Ising model on the layered tetragonal lattice, with J₁, J₂, J₃, J₅, J₆ and h

The infinite layered tetragonal lattice consists of the integer points (x, y, z), with metric R² = 2x² + 2y² + 3z². Each site has a spin σ = ±1, and H = Σ J σᵢσⱼ − Σ h σᵢ, counting each pair once, with couplings labelled by symmetry class.

class | R² | example | pairs per site
1 | 2 | (0,0,0) to (1,0,0) | 2
2 | 3 | (0,0,0) to (0,0,1) | 1
3 | 4 | (0,0,0) to (1,1,0) | 2
5 | 7 | (0,0,0) to (1,1,1) | 4
6 | 8 | (0,0,0) to (2,0,0) | 2

Bound the ground-state energy per site, E₀, for (J₁, J₂, J₃, J₅, J₆, h) = (8, −4, 5, 2, 2, 58), (4, −3, 1, 1, 1, 12), (8, 3, 5, 1, 4, 12), (10, 4, 3, 3, 1, 57), (4, 3, 2, 1, 1, 34) and (8, 6, 1, 4, 3, 76).

With spatial averages M = ⟨σ⟩ and C = ⟨σᵢσⱼ⟩, the energy per site is E = 2J₁C₁ + J₂C₂ + 2J₃C₃ + 4J₅C₅ + 2J₆C₆ − hM. An inequality that holds in every state of a small cluster can be averaged over all the cluster's symmetry images. That makes it a linear constraint on these moments in any configuration, periodic or not. Below, a, b, c, … are the values on a cluster's sites, in order, and brackets give the classes of their pairs. Each step adds a constraint that the last optimum violates, and minimizes E again. The steps were picked from a wider search, with the final certificate known.

For (8, −4, 5, 2, 2, 58), E = −58M + 16C₁ − 4C₂ + 10C₃ + 8C₅ + 4C₆. Term by term, E ≥ −100 at the moments (M, C₁, C₂, C₃, C₅, C₆) = (1, −1, 1, −1, −1, −1).
On the pair a (0,0,0), b (1,0,0) [in class 1], L₁ = ⟨(1−a)(1−b)⟩ = 1 − 2M + C₁ ≥ 0. It was −2 at the last optimum; now linear programming gives E ≥ −68 at (1, 1, 1, −1, −1, −1).
On (0,0,0), (1,1,0) [in class 3], L₂ = ⟨(1−a)(1−b)⟩ = 1 − 2M + C₃ ≥ 0. It was −2; now E ≥ −48 at (1, 1, 1, 1, −1, −1).
On (0,0,0), (2,0,0) [in class 6], L₃ = ⟨(1−a)(1−b)⟩ = 1 − 2M + C₆ ≥ 0. It was −2; now E ≥ −42 at (0, −1, 1, −1, −1, −1).
On the straight row a (0,0,0), b (1,0,0), c (2,0,0) [ab, bc in class 1; ac in 6], ⟨(a+b+c)²⟩ = 3 + 4C₁ + 2C₆ ≥ 1, as the sum is odd, so L₄ = 1 + 2C₁ + C₆ ≥ 0. It was −2; now E ≥ −124/3 at (1/3, −1/3, 1, −1/3, −1, −1/3).
On (0,0,0), (1,1,1) [in class 5], L₅ = ⟨(1−a)(1−b)⟩ = 1 − 2M + C₅ ≥ 0. It was −2/3; now E ≥ −36 at (1/3, −1/3, 1, −1/3, −1/3, −1/3).
On the square a (0,0,0), b (1,0,0), c (0,1,0), d (1,1,0) [ab, ac, bd, cd in 1; ad, bc in 3], ⟨(a+b+c+d−1)²⟩ = 5 − 8M + 8C₁ + 4C₃ ≥ 1, so L₆ = 1 − 2M + 2C₁ + C₃ ≥ 0. It was −2/3; now E ≥ −33 at (1/2, 0, 1, 0, 0, 0).
On the centred square a (0,−1,0), b (−1,0,0), c (0,0,0), d (1,0,0), e (0,1,0) [ac, bc, cd, ce in 1; ab, ad, be, de in 3; ae, bd in 6], ⟨(a+b+c+d+e−2)²⟩ = 9 − 20M + 8C₁ + 8C₃ + 4C₆ ≥ 1, so L₇ = 2 − 5M + 2C₁ + 2C₃ + C₆ ≥ 0. It was −1/2; now E ≥ −156/5 at (3/5, 1/5, 1, 1/5, 1/5, 1/5).
The certificate is E + 156/5 = (44/5)L₁ + (14/5)L₂ + (2/5)L₃ + 8L₅ + (18/5)L₇ + 4(1 − C₂), in which no term is negative. From above, a search of periodic cells suggests σ = −1 only where 2x − y ≡ 0 mod 5 (5-site cell). Per cell 4 of 10, 0 of 5, 4 of 10, 8 of 20 and 4 of 10 pairs are antiparallel, which matches the optimum, so E₀ = −156/5.
Relative to the ordering energy (a uniformly random configuration’s energy minus this one’s), 156/5, the gap went 221%, 118%, 54%, 35%, 32%, 15%, 5.8%, 0, and dropping one constraint reopens it to 28% (L₁), 9.0% (L₂), 2.6% (L₃), 31% (L₅) or 5.8% (L₇). For general couplings the multipliers are (2J₁ − 8J₃ − 16J₅ − 8J₆ + 2h)/5 on L₁, (2J₃ + 2h − 8J₁ − 16J₅ − 8J₆)/5 on L₂, (6J₆ + h − 4J₁ − 4J₃ − 8J₅)/5 on L₃, 4J₅ on L₅, (4J₁ + 4J₃ + 8J₅ + 4J₆ − h)/5 on L₇ and −J₂ on (1 − C₂). Varying h alone, the proof holds for 56 ≤ h ≤ 76. Below 56 the structure is beaten by σ = −1 only where 2x + y ≡ 0 mod 4 (4-site cell), with moments (1/2, 0, 1, 0, 0, 1/2). Above 76 it is beaten by σ = +1 everywhere, with moments (1, 1, 1, 1, 1, 1).

For (4, −3, 1, 1, 1, 12), E = −12M + 8C₁ − 3C₂ + 2C₃ + 4C₅ + 2C₆. With L₁ to L₇, E ≥ −11 at (1/3, −1/3, 1, 1/3, −1/3, −1/3).
On the tetrahedron a (−1,0,0), b (1,0,0), c (0,−1,1), d (0,1,1) [ac, ad, bc, bd in 5; ab, cd in 6], ⟨(a+b+c+d−1)²⟩ = 5 − 8M + 8C₅ + 4C₆ ≥ 1, so L₈ = 1 − 2M + 2C₅ + C₆ ≥ 0. It was −2/3, but (0, −1, 1, 1, −1, 1) still reaches −11.
On (0,0,0), (1,1,0), (0,0,1) [ac in 2; ab in 3; bc in 5], (b+c−a)² ≥ 1 gives L₉ = 1 − C₂ − C₃ + C₅ ≥ 0. It was −2; now E ≥ −61/7 at (1/7, −2/7, 1, −1/7, −1/7, −3/7).
On a (−1,0,0), b (0,0,0), c (1,0,0), d (0,1,0), e (0,1,1), add these lines, whose means follow the arrows:
  −(a + b + c + e) → −4M
  ab + bc + bd → 3C₁
  −de → −C₂
  ae + ce → 2C₅
  ac → C₆
Over 2⁵ states the least sum is −3, so L₁₀ = 3 − 4M + 3C₁ − C₂ + 2C₅ + C₆ ≥ 0. It was −1/7; now E ≥ −43/5 at (1/5, −1/5, 1, −1/5, −1/5, −1/5).
The certificate is E + 43/5 = 2L₆ + (4/5)L₇ + (2/5)L₈ + (8/5)L₉ + (4/5)L₁₀ + (3/5)(1 − C₂). Take σ = −1 only where 2x − y ≡ 0, 1 mod 5 (5-site cell). Per cell 6 of 10, 0 of 5, 6 of 10, 12 of 20 and 6 of 10 pairs are antiparallel, which matches the optimum, so E₀ = −43/5.
Relative to the ordering energy, 43/5, the gap went 28%, 28%, 1.3%, 0, and dropping one constraint reopens it to 19% (L₆), 4.7% (L₇), 4.7% (L₈), 2.9% (L₉) or 1.3% (L₁₀). As C₁ = −1/5 − (2/5)L₇ − (1/5)L₈ − (4/5)L₉ + (3/5)L₁₀ + (1/5)(1 − C₂), any configuration within ε of E₀ has −1/5 − (1/2)ε ≤ C₁ ≤ −1/5 + (3/4)ε.

For (8, 3, 5, 1, 4, 12), E = −12M + 16C₁ + 3C₂ + 10C₃ + 4C₅ + 8C₆. With L₁ to L₁₀, E ≥ −101/5 at (−1/5, −1/5, −1, −1, −2/5, −3/5).
On the rectangle a (0,0,0), b (1,1,0), c (0,0,1), d (1,1,1) [ac, bd in 2; ab, cd in 3; ad, bc in 5], ⟨(a+b+c+d−1)²⟩ = 5 − 8M + 4C₂ + 4C₃ + 4C₅ ≥ 1, so L₁₁ = 1 − 2M + C₂ + C₃ + C₅ ≥ 0. It was −1; now E ≥ −86/5 at (−1/5, −1/5, 0, −1, −2/5, −3/5).
On the sites of L₇, ⟨(a+b+c+d+e)²⟩ = 5 + 8C₁ + 8C₃ + 4C₆ ≥ 1, so L₁₂ = 1 + 2C₁ + 2C₃ + C₆ ≥ 0. It was −2; now E ≥ −123/10 at (1/5, −3/10, −1/2, 0, −1/10, −2/5).
On a (0,0,0), b (1,0,0), c (2,0,0), d (0,1,0), e (1,1,0), f (2,1,0), g (0,2,0), k (1,2,0), l (2,2,0), add:
  −(a + b + c + d + f + g + k + l) − 2e → −10M
  2(be + de + ef + ek) + ab + ad + bc + cf + dg + fl + gk + kl → 16C₁
  ae + bd + bf + ce + dk + eg + el + fk → 8C₃
  ac + ag + bk + cl + df + gl → 6C₆
Over 2⁹ states the least sum is −8, so L₁₃ = 4 − 5M + 8C₁ + 4C₃ + 3C₆ ≥ 0. It was −3/5; now E ≥ −83/7 at (1/7, −1/7, −5/7, 0, 0, −5/7).
The certificate is E + 83/7 = (5/14)L₃ + (39/14)L₄ + (1/2)L₈ + 3L₁₁ + (25/14)L₁₂ + (6/7)L₁₃. Take σ = −1 only where 6x + y − 2z ≡ 0, 1, 4, 5, 8, 11 mod 14 (14-site cell). Per cell 16 of 28, 12 of 14, 14 of 28, 28 of 56 and 24 of 28 pairs are antiparallel, which matches the optimum, so E₀ = −83/7.
Relative to the ordering energy, 83/7, the gap went 70%, 45%, 3.7%, 0, and dropping one constraint reopens it to 1.2% (L₃), 9.6% (L₄), 5.6% (L₈), 9.6% (L₁₁), 27% (L₁₂) or 3.7% (L₁₃). For general couplings the multipliers are (3J₂ + 20J₆ + 2h − 10J₁ − 28J₅)/14 on L₃, (6J₁ + 15J₂ − 14J₃ + 16J₆ − 4h)/14 on L₄, (4J₅ − J₂)/2 on L₈, J₂ on L₁₁, (J₂ + 14J₃ + 16J₆ − 8J₁ − 4h)/14 on L₁₂ and (2J₁ − 2J₂ − 4J₆ + h)/7 on L₁₃. Varying h alone, the proof holds for 19/2 ≤ h ≤ 73/4.

For (10, 4, 3, 3, 1, 57), E = −57M + 20C₁ + 4C₂ + 6C₃ + 12C₅ + 2C₆. With L₁ to L₁₃, E ≥ −199/7 at (3/7, −1/7, −1/7, 1/7, −1/7, 1/7).
On a (0,−1,0), b (−1,0,0), c (0,0,0), d (1,0,0), e (0,1,0), f (0,−1,1), g (−1,0,1), k (1,0,1), l (0,1,1), add:
  −4(c + f + g + k + l) − 5(a + b + d + e) → −40M
  2(ac + bc + cd + ce) → 8C₁
  af + bg + dk + el → 4C₂
  ab + ad + be + de + fg + fk + gl + kl → 8C₃
  2(ag + ak + bf + bl + df + dl + eg + ek) → 16C₅
  2(ae + bd) + fl + gk → 6C₆
Over 2⁹ states the least sum is −18, so L₁₄ = 9 − 20M + 4C₁ + 2C₂ + 4C₃ + 8C₅ + 3C₆ ≥ 0. It was −4/7; now E ≥ −85/3 at (1/3, −1/3, −1/3, 1/3, −1/3, 1/3).
The certificate is E + 85/3 = 16L₁ + 4L₅ + (5/3)L₆ + (3/2)L₈ + (11/3)L₁₁ + (1/6)L₁₄. Take σ = −1 only where 3x + 2y + 3z ≡ 0, 1 mod 6 (6-site cell). Per cell 8 of 12, 4 of 6, 4 of 12, 16 of 24 and 4 of 12 pairs are antiparallel, which matches the optimum, so E₀ = −85/3.
Relative to the ordering energy, 85/3, the gap went 0.34%, 0, and dropping one constraint reopens it to 45% (L₁), 4.7% (L₅), 3.0% (L₆), 1.8% (L₈), 7.6% (L₁₁) or 0.34% (L₁₄). The simpler choice of σ = −1 only where x + y + z ≡ 0 mod 2 (2-site cell) has moments (0, −1, −1, 1, −1, 1), so the certificate's nonzero term is L₁₄ = 2, and it lies (1/6)·2 = 1/3 above the lower bound.

For (4, 3, 2, 1, 1, 34), E = −34M + 8C₁ + 3C₂ + 4C₃ + 4C₅ + 2C₆. With L₁ to L₁₄, E ≥ −19 at (1, 1, −1, 1, 1, 1).
On (0,0,0), (0,0,1) [in class 2], L₁₅ = ⟨(1−a)(1−b)⟩ = 1 − 2M + C₂ ≥ 0. It was −2; now E ≥ −81/5 at (3/5, 1/5, 1/5, 1/5, 1/5, 1/5).
On a (0,0,0), b (1,0,0), c (2,0,0), d (0,1,0), e (1,1,0), f (2,1,0), g (0,2,0), k (1,2,0), l (2,2,0), m (1,1,1), add:
  −3m − 4(a + b + c + d + f + g + k + l) − 5e → −40M
  ab + ad + bc + be + cf + de + dg + ef + ek + fl + gk + kl → 12C₁
  em → C₂
  ae + bd + bf + ce + dk + eg + el + fk → 8C₃
  am + cm + gm + lm → 4C₅
  ac + ag + bk + cl + df + gl → 6C₆
Over 2¹⁰ states the least sum is −17, so L₁₆ = 17 − 40M + 12C₁ + C₂ + 8C₃ + 4C₅ + 6C₆ ≥ 0. It was −4/5; now E ≥ −16 at (1/2, 0, 0, 0, 0, 1/2).
The certificate is E + 16 = 4L₁ + L₂ + 3L₅ + (1/2)L₇ + (11/4)L₁₅ + (1/4)L₁₆. Take σ = −1 only where 2x + y + 2z ≡ 0 mod 4 (4-site cell). Per cell 4 of 8, 2 of 4, 4 of 8, 8 of 16 and 2 of 8 pairs are antiparallel, which matches the optimum, so E₀ = −16.
Relative to the ordering energy, 16, the gap went 19%, 1.3%, 0, and dropping one constraint reopens it to 15% (L₁), 6.3% (L₂), 6.3% (L₅), 19% (L₁₅) or 1.3% (L₁₆). Dropping just L₇ costs nothing. As M = 1/2 − (1/2)L₂ + (1/2)L₅ + (3/4)L₇ + (1/8)L₁₅ − (1/8)L₁₆, any configuration within ε of E₀ has 1/2 − (1/2)ε ≤ M ≤ 1/2 + (3/2)ε.

For (8, 6, 1, 4, 3, 76), E = −76M + 16C₁ + 6C₂ + 2C₃ + 16C₅ + 6C₆. With L₁ to L₁₆, E ≥ −149/4 at (1/2, 0, 0, 3/8, 0, 0).
The certificate is E + 149/4 = 13L₁ + (15/8)L₃ + (39/4)L₅ + (21/8)L₈ + (23/4)L₁₅ + (1/4)L₁₆. Take σ = −1 only at (0,0,0), (1,2,0), (0,3,0), (0,2,1), with periods (0,0,2), (2,−2,0), (1,3,1) (16-site cell). Per cell 16 of 32, 8 of 16, 10 of 32, 32 of 64 and 16 of 32 pairs are antiparallel, which matches the optimum, so E₀ = −149/4.
Relative to the ordering energy, 149/4, dropping one constraint reopens the gap to 15% (L₁), 5.6% (L₃), 13% (L₅), 2.9% (L₈), 13% (L₁₅) or 0.67% (L₁₆). The simpler choice of σ = −1 only where x + y − z ≡ 0 mod 4 (4-site cell) has moments (1/2, 0, 0, 1/2, 0, 0), so the certificate's nonzero term is L₁₆ = 1, and it lies (1/4)·1 = 1/4 above the lower bound.

The searches whose results were kept took 4 s.